Spin conditions in density-matrix bounds: the nitrate radical (NO₃) with N–O1 at 2.4 Å, (7e, 6o)

The model geometry is planar D3h, with these bond lengths in Å: each N–O 1.22. From there N–O1 is set to 2.4 Å, the pieces moving rigidly. H is the Coulomb Hamiltonian of 7 electrons in the 6 natural orbitals of a ²B₂ CASSCF/cc-pVDZ solution, with 12 inner orbitals (7 a₁, 2 b₁, 3 b₂) kept full. This finite model is defined by its integrals in double precision, and its lower bounds say nothing about the continuum.

Orbitals (C2v labels; main atomic weights):
1 (b₂): mixed; O2/O3 2p 90%, N 2p 8%
2 (a₂): nonbonding π; O2/O3 2p 99%
3 (a₁): σ(N–O1); O1 2p 50%, O2/O3 2p 32%
4 (b₂): O1 2p
5 (a₁): σ*(N–O1); O1 2p 50%, O2/O3 2p 27%
6 (b₁): π*(N–O2, N–O3); N 2p 47%, O2/O3 2p 47%

The determinant Φ with occupations |222100⟩ and unpaired spins up lies at −278.6233 hartree. E is H's lowest doublet eigenvalue, in millihartree (mEh) from there, and −E will be called the correlation energy. How much does each way of imposing the spin tighten the lower bound, and can the bounds order the doublet and the quartet of this H?

Energy bounds are rounded outwards (lower ones down, upper ones up). The gaps and percentages that follow come from the printed numbers.

⟨H⟩ is linear in the one- and two-electron density matrices (the moments), so its minimum under conditions that every state obeys is a lower bound, here certified in interval arithmetic. The minimizing moments are called the optimum. With annihilators a, occupations n = a†a and their total N, ⟨B†B⟩ ≥ 0 for any linear combination B of monomials aa (D), a†a† (Q) or a†a (G). For aaa (T1) or a†aa (T2), the three-electron terms cancel in ⟨B†B + BB†⟩ ≥ 0. T2′ is ⟨B†B + CC†⟩ ≥ 0, where C is of type a†aa and B adds single annihilators to it.

Full CI (54 ²B₂ functions) gives a state Ψ with the leading weights |222100⟩ 0.511, |220120⟩ 0.246, |221110⟩ 0.182, |112111⟩ 0.022, |202102⟩ 0.015, |111121⟩ 0.012 and occupations 1.965, 1.912, 1.296, 1.000, 0.738, 0.089. With such a weight, Φ may lie well above the Hartree–Fock determinant, which would make relative gaps look smaller. Ψ proves E ≤ −237.229 and is numerically exact, so a lower bound's gap to that is its own slack. The lowest quartet (⁴B₂, led by |221110⟩ 0.938, |201112⟩ 0.026) is at most −227.563 and the lowest sextet (⁶A₁, led by |211111⟩ 1.00) is at most −4.9.

With only ⟨X(N − 7)⟩ = 0, for X = 1 or a†a, every spin is admitted. ⟨X(S_z − 1/2)⟩ = 0 admits every S ≥ 1/2. ⟨S²⟩ = 3/4 can also be put on spin-averaged moments. One can also fix ⟨S²⟩ together with any S_z of the doublet. In the top component, S_z = 1/2, which is Ψ's and has 4 ↑ and 3 ↓ electrons, ⟨S₋S₊⟩ = 3/4 − 1/2×3/2 = 0, so ⟨XS₊⟩ = 0 as well.

Lower bounds on E, with gaps over the correlation energy:
imposed | moments | DQG | DQG+T1 | DQG+T1+T2′ | seconds | ⟨S²⟩ at DQG
no spin | 117 | −245.36 (3.4%) | −241.50 (1.8%) | −238.728 (0.63%) | 0.1/0.2/0.6 | 0.58
S², averaged | 117 | −245.25 (3.4%) | −241.36 (1.7%) | −238.728 (0.63%) | 0.1/0.2/0.6 | 0.75
S_z = 1/2 alone | 274 | −242.49 (2.2%) | −240.90 (1.5%) | −238.544 (0.55%) | 0.3/0.5/2.3 | 0.79
S², S_z = 1/2, S₊ | 274 | −242.39 (2.2%) | −240.85 (1.5%) | −238.512 (0.54%) | 0.3/0.4/2.2 | 0.75

The top component closes 36% of the averaged DQG gap.

With S_z = 1/2 alone, the DQG optimum breaks ⟨XS₊⟩ = 0 for X = a†₄↓a₄↑.
term of XS₊ | Ψ | that optimum
a†₁↑a†₄↓a₄↑a₁↓ | −0.010 | −0.007
a†₂↑a†₄↓a₄↑a₂↓ | 0.002 | −0.008
a†₃↑a†₄↓a₄↑a₃↓ | −0.072 | −0.066
n₄↓ − n₄↑n₄↓ | 0.127 | 0.147
a†₄↓a†₅↑a₅↓a₄↑ | −0.045 | −0.033
a†₄↓a†₆↑a₆↓a₄↑ | −0.002 | 0.007
sum | 0.000 | 0.040

Even in the top component, the DQG optimum violates T1, for example on orbitals 2 [nonbonding π] and 4 [O1 2p]. For B = a₄↓a₄↑a₂↑ (braces are anticommutators), {B†, B} = n₂↑n₄↑n₄↓ + (1−n₂↑)(1−n₄↑)(1−n₄↓) = 1 − n₂↑ − n₄↑ − n₄↓ + n₂↑n₄↑ + n₂↑n₄↓ + n₄↑n₄↓ has the rounded mean 0.000 in Ψ, but −0.007 in that optimum. Alone, this inequality gives E ≥ −242.37, closing 0.4% of the gap.

There too, the DQG optimum violates T2, for example on orbitals 4 [O1 2p] and 6 [π*(N–O2, N–O3)]. For B = a†₆↑a₄↓a₄↑, {B†, B} = n₄↑n₄↓(1−n₆↑) + (1−n₄↑)(1−n₄↓)n₆↑ = n₆↑ + n₄↑n₄↓ − n₄↑n₆↑ − n₄↓n₆↑ has the rounded mean 0.000 in Ψ, but −0.007 in that optimum. Alone, this inequality gives E ≥ −242.37, closing 0.4% of the gap.

With averaged moments, the DQG optimum violates T1, for example on orbitals 3 [σ(N–O1)], 4 [O1 2p] and 5 [σ*(N–O1)]. Take B₁ = a₅↓a₅↑a₄↑ and B₂ = a₅↑a₄↓a₃↑.
rounded mean of | averaged Ψ | DQG
{B₁†, B₁} = n₄↑n₅↑n₅↓ + (1−n₄↑)(1−n₅↑)(1−n₅↓) = 1 − n₄↑ − n₅↑ − n₅↓ + n₄↑n₅↑ + n₄↑n₅↓ + n₅↑n₅↓ | 0.396 | 0.478
{B₂†, B₂} = n₃↑n₄↓n₅↑ + (1−n₃↑)(1−n₄↓)(1−n₅↑) | 0.128 | 0.023
{B₁†, B₂} = −[n₅↑ + (1−n₅↑)]a†₄↑a†₅↓a₄↓a₃↑ = −a†₄↑a†₅↓a₄↓a₃↑ | 0.218 | 0.166
In the last column the cross term's size exceeds the Cauchy–Schwarz limit √(0.478×0.023) = 0.105. For B = B₁ − 2B₂, ⟨B†B + BB†⟩ = 0.478 + 4×0.023 − 4×0.166 = −0.094, against 0.036 in the averaged Ψ.

The quartet is bounded with averaged moments and ⟨S²⟩ = 15/4. With the top component's bounds and the two trial energies, that encloses its height above the doublet.
conditions | quartet ≥ | at least | at most
DQG | −233.42 | −233.42 − (−237.229) = 3.809 | −227.563 − (−242.39) = 14.827
DQG+T1 | −231.20 | −231.20 − (−237.229) = 6.029 | −227.563 − (−240.85) = 13.287
DQG+T1+T2′ | −228.939 | −228.939 − (−237.229) = 8.290 | −227.563 − (−238.512) = 10.949
DQG proves that the doublet is the lower of the two in these orbitals, and the last rung pins the splitting to a width of 2.659, or 28% of the trial energies' difference.